A ladder of bounds on the lowest ¹A₁, ³A₁ and ³B₂ levels of LiH₃⁴⁺ (60° rhombus, R = 1.5 bohr)

Two electrons move in the continuum around fixed nuclei: H(1), Li, H(2) and H(3) go round a rhombus of side R, whose angle at H(1) is 60°, where R = 1.5. In atomic units Ĥ = h₁ + h₂ + 1/r₁₂, with h = −∇²/2 − 1/r_H(1) − 3/r_Li − 1/r_H(2) − 1/r_H(3). Energies omit the nuclear repulsion, 2·1/1.5 + 3·3/1.5 + 1/2.598 ≈ 7.718. The point group is C2v, with H(1) at (0, 1.30, −0.25), Li at (0, 0, 0.50), H(2) at (0, −1.30, −0.25) and H(3) at (0, 0, −1.00). In each of the sectors ¹A₁ (totally symmetric), ³A₁ and ³B₂ (transforming like y), the levels are E₀ ≤ E₁ ≤ …, with each multiplet counted once. Enclose E₀.

Bounds are rounded outwards (lower ones and ρ down, upper ones up). Percentage gaps come from the printed numbers.

The simplest bound unites the centres. With the hydrogen-like g_A = −∇²/2 − 6/r_A, h = (1/6)g_H(1) + (1/2)g_Li + (1/6)g_H(2) + (1/6)g_H(3), so dropping the repulsion and filling each g's shells gives at least −36 for singlets (1s²) and −22.5 for triplets (1s 2s). The states of h below −0.87 are counted by the eigenvalues above 1 of its Birman–Schwinger kernel. Expanding that in 2024 Sturmians, with a bound on the rest, shows that eigenvalue number 30 is at most 0.977, so there are only 29: 12×a₁ + 7×b₂ + 7×b₁ + 3×a₂. Gaussian orbitals |i⟩ approximate those, and 3×a₁ + b₂ + b₁ more allow for correlation. Bounds on their residuals prove h ≥ Σ eᵢ|i⟩⟨i| − 0.87(1 − P), where P projects on all 34. These are the main ones used below, with their radius about the centre of charge, their mean inverse distance from each kind of centre (which shows where they sit) and their e:

orbital | √⟨r²⟩ | ⟨1/r_H(1)⟩ | ⟨1/r_Li⟩ | ⟨1/r_H(3)⟩ | e
1a₁ | 0.737 | 0.68 | 2.97 | 0.69 | −6.526
2a₁ | 1.25 | 0.78 | 0.95 | 1.26 | −3.638
1b₂ | 1.42 | 0.94 | 0.83 | 0.67 | −3.317
3a₁ | 1.8 | 0.66 | 0.83 | 0.60 | −2.584
4a₁ | 1.9 | 0.63 | 0.68 | 0.77 | −2.158
2b₂ | 2.0 | 0.61 | 0.66 | 0.57 | −1.984
5a₁ | 2.2 | 0.53 | 0.64 | 0.59 | −1.840
3b₂ | 2.8 | 0.47 | 0.48 | 0.40 | −1.606
4b₂ | 2.9 | 0.48 | 0.42 | 0.44 | −1.230

¹A₁ has 15·16/2 (a₁⊗a₁) + 8·9/2 (b₂⊗b₂) + 8·9/2 (b₁⊗b₁) + 3·4/2 (a₂⊗a₂) = 198 configurations. ³A₁ has 15·14/2 (a₁⊗a₁) + 8·7/2 (b₂⊗b₂) + 8·7/2 (b₁⊗b₁) + 3·2/2 (a₂⊗a₂) = 164 configurations. ³B₂ has 15·8 (a₁⊗b₂) + 8·3 (b₁⊗a₂) = 144 configurations. Without repulsion a configuration has its bare energy, the sum of its e. A state with an electron outside P is only known to lie above −6.526 − 0.87 = −7.396, a ceiling on every bound from these orbitals. Bazley's projection restores part of the repulsion: by Cauchy–Schwarz, 1/r₁₂ is at least the operator that is (Q r₁₂ Q)⁻¹ on a set Q of configurations and 0 elsewhere, so that replacement lowers every level.

Alone in Q, a configuration is lifted by 1/⟨r₁₂⟩, which is less than its true ⟨1/r₁₂⟩, while the others stay at their bare energies. The lowest few are:

sector | configuration | bare | ⟨r₁₂⟩ | bare + 1/⟨r₁₂⟩ | ⟨1/r₁₂⟩
¹A₁ | (1a₁)² | −6.526 − 6.526 = −13.052 | 0.7391 | −11.70 | 1.85
¹A₁ | 1a₁ 2a₁ | −6.526 − 3.638 = −10.164 | 1.440 | −9.47 | 0.944
¹A₁ | 1a₁ 3a₁ | −6.526 − 2.584 = −9.110 | 1.673 | −8.51 | 0.803
¹A₁ | 1a₁ 4a₁ | −6.526 − 2.158 = −8.684 | 1.858 | −8.15 | 0.686
³A₁ | 1a₁ 2a₁ | −6.526 − 3.638 = −10.164 | 1.556 | −9.52 | 0.737
³A₁ | 1a₁ 3a₁ | −6.526 − 2.584 = −9.110 | 1.720 | −8.53 | 0.676
³A₁ | 1a₁ 4a₁ | −6.526 − 2.158 = −8.684 | 1.888 | −8.15 | 0.628
³A₁ | 1a₁ 5a₁ | −6.526 − 1.840 = −8.366 | 2.244 | −7.92 | 0.550
³B₂ | 1a₁ 1b₂ | −6.526 − 3.317 = −9.843 | 1.547 | −9.20 | 0.750
³B₂ | 1a₁ 2b₂ | −6.526 − 1.984 = −8.510 | 1.974 | −8.00 | 0.612
³B₂ | 1a₁ 3b₂ | −6.526 − 1.606 = −8.132 | 2.711 | −7.76 | 0.454
³B₂ | 1a₁ 4b₂ | −6.526 − 1.230 = −7.756 | 2.913 | −7.41 | 0.409

With Q made of all configurations of the lowest orbitals (24 s in all), each sector's first two levels are bounded as follows:

orbitals | size of Q in ¹A₁ | E₀ ≥ | E₁ ≥ | size of Q in ³A₁ | E₀ ≥ | E₁ ≥ | size of Q in ³B₂ | E₀ ≥ | E₁ ≥
1 | 1 | −11.699 | −10.164 | 0 | −10.164 | −9.110 | 0 | −9.843 | −8.510
2 | 3 | −11.667 | −9.432 | 1 | −9.522 | −9.110 | 0 | −9.843 | −8.510
3 | 4 | −11.664 | −9.428 | 1 | −9.522 | −9.110 | 2 | −9.195 | −8.510
4 | 5 | −11.661 | −9.427 | 1 | −9.522 | −9.110 | 2 | −9.195 | −8.510
6 | 12 | −11.636 | −9.419 | 6 | −9.512 | −8.526 | 4 | −9.189 | −8.510
9 | 20 | −11.626 | −9.397 | 11 | −9.500 | −8.525 | 11 | −9.179 | −8.132
13 | 34 | −11.620 | −9.388 | 21 | −9.495 | −8.522 | 21 | −9.166 | −7.989
29 | 140 | −11.606 | −9.377 | 111 | −9.488 | −8.506 | 105 | −9.159 | −7.972
31 | 167 | −11.575 | −9.371 | 136 | −9.480 | −8.491 | 119 | −9.156 | −7.971
34 | 198 | −11.499 | −9.336 | 164 | −9.470 | −8.484 | 144 | −9.147 | −7.955

For a normalized ψ of K symmetrized correlated Gaussians, λ = ⟨Ĥ⟩ is an upper bound and r = (Ĥ − λ)ψ is the residual. If λ < ρ ≤ E₁, then (Ĥ − E₀)(Ĥ − ρ) ≥ 0, which gives Temple's E₀ ≥ λ − ‖r‖²/(ρ − λ). Even with half its kinetic energy, h is certified to stay above −12. So with T the electrons' kinetic energy and any s > 0, Ĥ + c ≥ (T + s)/2 for c = 24 + s/2. Dividing the product by Ĥ + c discounts the residual's short wavelengths, and gives the weighted bound E₀ ≥ λ − μ(ρ + c)/(ρ − λ) for a certified μ ≥ 2⟨r|(T + s)⁻¹|r⟩. Both norms are rounded up far enough to cover the rounding of λ.

¹A₁ has ρ = −9.336, s = 5 and c = 26.5:

K | λ | ‖r‖² | μ | Temple's bound | weighted bound | seconds
4 | −11.296 | 22.9 | 0.122 | −23.0 | −12.365 | 0.1
8 | −11.337 | 13.5 | 0.0347 | −18.09 | −11.635 | 0.3
16 | −11.3529 | 7.89 | 0.00831 | −15.27 | −11.4237 | 0.6
32 | −11.35619 | 3.39 | 0.00109 | −13.04 | −11.36546 | 1.4
64 | −11.356593 | 1.14 | 0.000118 | −11.921 | −11.357596 | 4.2
128 | −11.3566367 | 0.497 | 1.07×10⁻⁵ | −11.603 | −11.3567276 | 15
256 | −11.3566403 | 0.284 | 1.41×10⁻⁶ | −11.498 | −11.3566523 | 56

In the last row ρ − λ = 2.0206403, so the weighted bound subtracts 1.41×10⁻⁶·17.164/2.0206403 ≤ 0.0000120.

³A₁ has ρ = −8.484, s = 5 and c = 26.5:

K | λ | ‖r‖² | μ | Temple's bound | weighted bound | seconds
4 | −9.343 | 18.1 | 0.135 | −30.5 | −12.175 | 0.09
8 | −9.413 | 13.0 | 0.0626 | −23.5 | −10.627 | 0.2
16 | −9.441 | 7.83 | 0.0179 | −17.63 | −9.778 | 0.5
32 | −9.4487 | 3.19 | 0.00342 | −12.76 | −9.5126 | 1.2
64 | −9.45013 | 1.76 | 0.000407 | −11.28 | −9.45772 | 4.0
128 | −9.450287 | 0.687 | 4.94×10⁻⁵ | −10.162 | −9.451209 | 14
256 | −9.450304 | 0.278 | 6.33×10⁻⁶ | −9.738 | −9.450423 | 55

In the last row ρ − λ = 0.966304, so the weighted bound subtracts 6.33×10⁻⁶·18.016/0.966304 ≤ 0.000119.

³B₂ has ρ = −7.955, s = 5 and c = 26.5:

K | λ | ‖r‖² | μ | Temple's bound | weighted bound | seconds
4 | −9.050 | 16.3 | 0.109 | −24.0 | −10.897 | 0.09
8 | −9.103 | 9.87 | 0.0368 | −17.71 | −9.698 | 0.2
16 | −9.117 | 4.83 | 0.00864 | −13.28 | −9.255 | 0.5
32 | −9.1216 | 2.46 | 0.00185 | −11.24 | −9.1511 | 1.3
64 | −9.12241 | 1.15 | 0.000230 | −10.108 | −9.12607 | 4.1
128 | −9.122491 | 0.470 | 3.03×10⁻⁵ | −9.526 | −9.122973 | 15
256 | −9.1225016 | 0.260 | 4.15×10⁻⁶ | −9.346 | −9.1225676 | 55

In the last row ρ − λ = 1.1675016, so the weighted bound subtracts 4.15×10⁻⁶·18.545/1.1675016 ≤ 0.0000660.

Here are the lower bounds together. In brackets is each one's gap to the best upper bound, relative to the ionization energy (the ion's ground energy, from a separate trial function, less this level's upper bound: −6.524 + 11.356 = 4.832 for ¹A₁, −6.524 + 9.450 = 2.926 for ³A₁, −6.524 + 9.122 = 2.598 for ³B₂).

method | ¹A₁ | ³A₁ | ³B₂
united centres | −36 (510%) | −22.5 (446%) | −22.5 (515%)
bare | −13.052 (35%) | −10.164 (24%) | −9.843 (28%)
Bazley, one configuration | −11.699 (7.1%) | −9.522 (2.5%) | −9.197 (2.9%)
Bazley, 34 orbitals | −11.499 (2.9%) | −9.470 (0.67%) | −9.147 (0.94%)
Temple | −11.498 (2.9%) | −9.738 (9.8%) | −9.346 (8.6%)
weighted | −11.3566523 (0.00025%) | −9.450423 (0.0041%) | −9.1225676 (0.0025%)
E₀ ∈ | [−11.3566523, −11.3566403] | [−9.450423, −9.450304] | [−9.1225676, −9.1225016]

³A₁ − ¹A₁ is in [1.9062173, 1.9063483], and the first row whose bound on ³A₁ proves that order is "bare". ³B₂ − ¹A₁ is in [2.2340727, 2.2341507], and the first row whose bound on ³B₂ proves that order is "bare". Adding at least 7.718 for the centres puts ¹A₁ above −3.639, at least 3.583 above separated ground-state Li⁺ + H⁺ + H⁺ + H⁺ (at most −(3 − 5/16)² ≤ −7.222, by a screened 1s² trial function). Adding at least 7.718 for the centres puts ³A₁ above −1.733, at least 3.267 above separated ground-state Li²⁺ + H + H⁺ + H⁺ (−9/2 − 1/2 = −5). The lowest triplet is ³A₁, as the same methods give ³B₂ ≥ −9.1225676, ³B₁ ≥ −8.611 and ³A₂ ≥ −7.828. The last trial functions have these means, which are not bounds (Σ runs over the electrons, and equivalent centres are averaged):

state | kinetic energy | r₁₂ | 1/r₁₂ | Σ1/r_H(1) | Σ1/r_Li | Σ1/r_H(3)
¹A₁ | 7.131 | 0.883 | 1.532 | 1.378 | 5.280 | 1.425
³A₁ | 6.156 | 1.67 | 0.683 | 1.442 | 3.821 | 1.942
³B₂ | 5.802 | 1.68 | 0.685 | 1.613 | 3.677 | 1.351